The mixture A₂B₂C in a two-dimensional trap, with Coulomb forces

Two bosons A of mass 3, two bosons B of mass 4 and one particle C of mass 1 move in ℝ², each with p²/2m + ½mx² (ħ = ω = 1). A pair at distance r has V = 2/r for AA, V = 2/r for AB, V = 2/r for AC, V = 2/r for BB and V = 2/r for BC. E is the ground-state energy.

Bounds, including those on the pairs' levels, are rounded outwards (lower ones down, upper ones up). The gap and its percentage come from the printed numbers.

The total mass is 6 + 8 + 1 = 15. Post's identity makes H − 1 a sum of pair terms ½wp² + ½kr² + V, with k = mm′/15 and w = (m + m′)²/(15mm′). Bazley's projection certifies their levels.
pair | number | k | w | √(wk) | first order | level ≥
AA | 1 | 3/5 | 4/15 | 0.4000 | 0.4000 + 4.3416 | 2.3508
AB | 4 | 4/5 | 49/180 | 0.4667 | 0.4667 + 4.6414 | 2.6097
AC | 2 | 1/5 | 16/45 | 0.2667 | 0.2667 + 3.0700 | 1.6209
BB | 1 | 16/15 | 4/15 | 0.5333 | 0.5333 + 5.0133 | 2.8890
BC | 2 | 4/15 | 5/12 | 0.3333 | 0.3333 + 3.1707 | 1.8177
So E ≥ 1 + 2.3508 + 4 × 2.6097 + 2 × 1.6209 + 2.8890 + 2 × 1.8177 = 23.5558.

The internal kinetic energy of A₂ and B₂ can be reshared, since any normalized mix of pᵢ − P/N, pⱼ − P′/N′ and two species' relative momentum is conjugate to r, with P and P′ their total momenta. A share s from N bosons of total mass M gives like pairs w = 4s/M, and n unlike pairs √w = Σ√(s(N − 1)²/Mn) + √((M + M′)²/15MM′n). A gives 0.401 (was 2/5) to AA, 0.532 (was 8/15) to AB and 0.067 (was 1/15) to AC; B gives 0.401 (was 2/5) to AB, 0.532 (was 8/15) to BB and 0.067 (was 1/15) to BC (0.80 s to optimize).
pair | w, rounded down | √(wk) | first order | level ≥
AA | 0.401 × 2/3 ≥ 0.26733 | 0.4005 | 0.4005 + 4.3389 | 2.3512
AB | [√(0.532 × 1/24) + √(0.401 × 1/32) + √(49/720)]² ≥ 0.27217 | 0.4666 | 0.4666 + 4.6416 | 2.6097
AC | [√(0.067 × 1/12) + √(49/180)]² ≥ 0.35577 | 0.2667 | 0.2667 + 3.0695 | 1.6210
BB | 0.532 × 1/2 ≥ 0.26600 | 0.5327 | 0.5327 + 5.0164 | 2.8884
BC | [√(0.067 × 1/16) + √(27/80)]² ≥ 0.41687 | 0.3334 | 0.3334 + 3.1703 | 1.8178
Now E ≥ 1 + 2.3512 + 4 × 2.6097 + 2 × 1.6210 + 2.8884 + 2 × 1.8178 = 23.5560.

From above take exp(−½Σar²), with a = 0.11 for AA, 0.17 for AB, 0.024 for AC, 0.23 for BB and 0.072 for BC. A pair has ⟨r²⟩ = R and ⟨1/r⟩ = √(π/R), where R is its resistance in a network of conductances a. Modes within A have stiffness 2 × 0.11 + 2 × 0.17 + 1 × 0.024 = 0.584 and within B have stiffness 2 × 0.17 + 2 × 0.23 + 1 × 0.072 = 0.872. Energies are rounded up.
pair | R | (1/2)a(1/m + 1/m′) | (1/2)kR | ⟨V⟩ | all such pairs
AA | 2/0.584 ≈ 3.42466 | 0.0367 | 1.0274 | 1.9156 | 2.9797
AB | (1/2)/0.584 + (1/2)/0.872 + 1/0.7160 ≈ 2.8262 | 0.0496 | 1.1305 | 2.1087 | 13.1552
AC | (1/2)/0.584 + 1/0.166835 ≈ 6.8501 | 0.0160 | 0.6851 | 1.3545 | 4.1112
BB | 2/0.872 ≈ 2.2936 | 0.0575 | 1.2233 | 2.3408 | 3.6216
BC | (1/2)/0.872 + 1/0.18884 ≈ 5.869 | 0.0450 | 0.7826 | 1.4633 | 4.5818
With the centre of mass, E ≤ 29.4495.

So 23.5560 ≤ E ≤ 29.4495. The gap 5.8935 is 32% of the trial state's Σ|⟨V⟩| = 18.3, and resharing gained little. Gaussians of the unrounded widths overshoot the reshared levels by totals of 0.6308 for AA, 2.7106 for AB, 0.8892 for AC, 0.7337 for BB and 0.9272 for BC, leaving 0.0020 for the trial state's extra kinetic energy and rounding.

Scaling every V gives:
V for AB | A's share to AB | Post | reshared | upper
0.4/r | 0.531 | 10.832 | 10.832 | 11.711
8/r | 0.533 | 52.661 | 52.661 | 71.784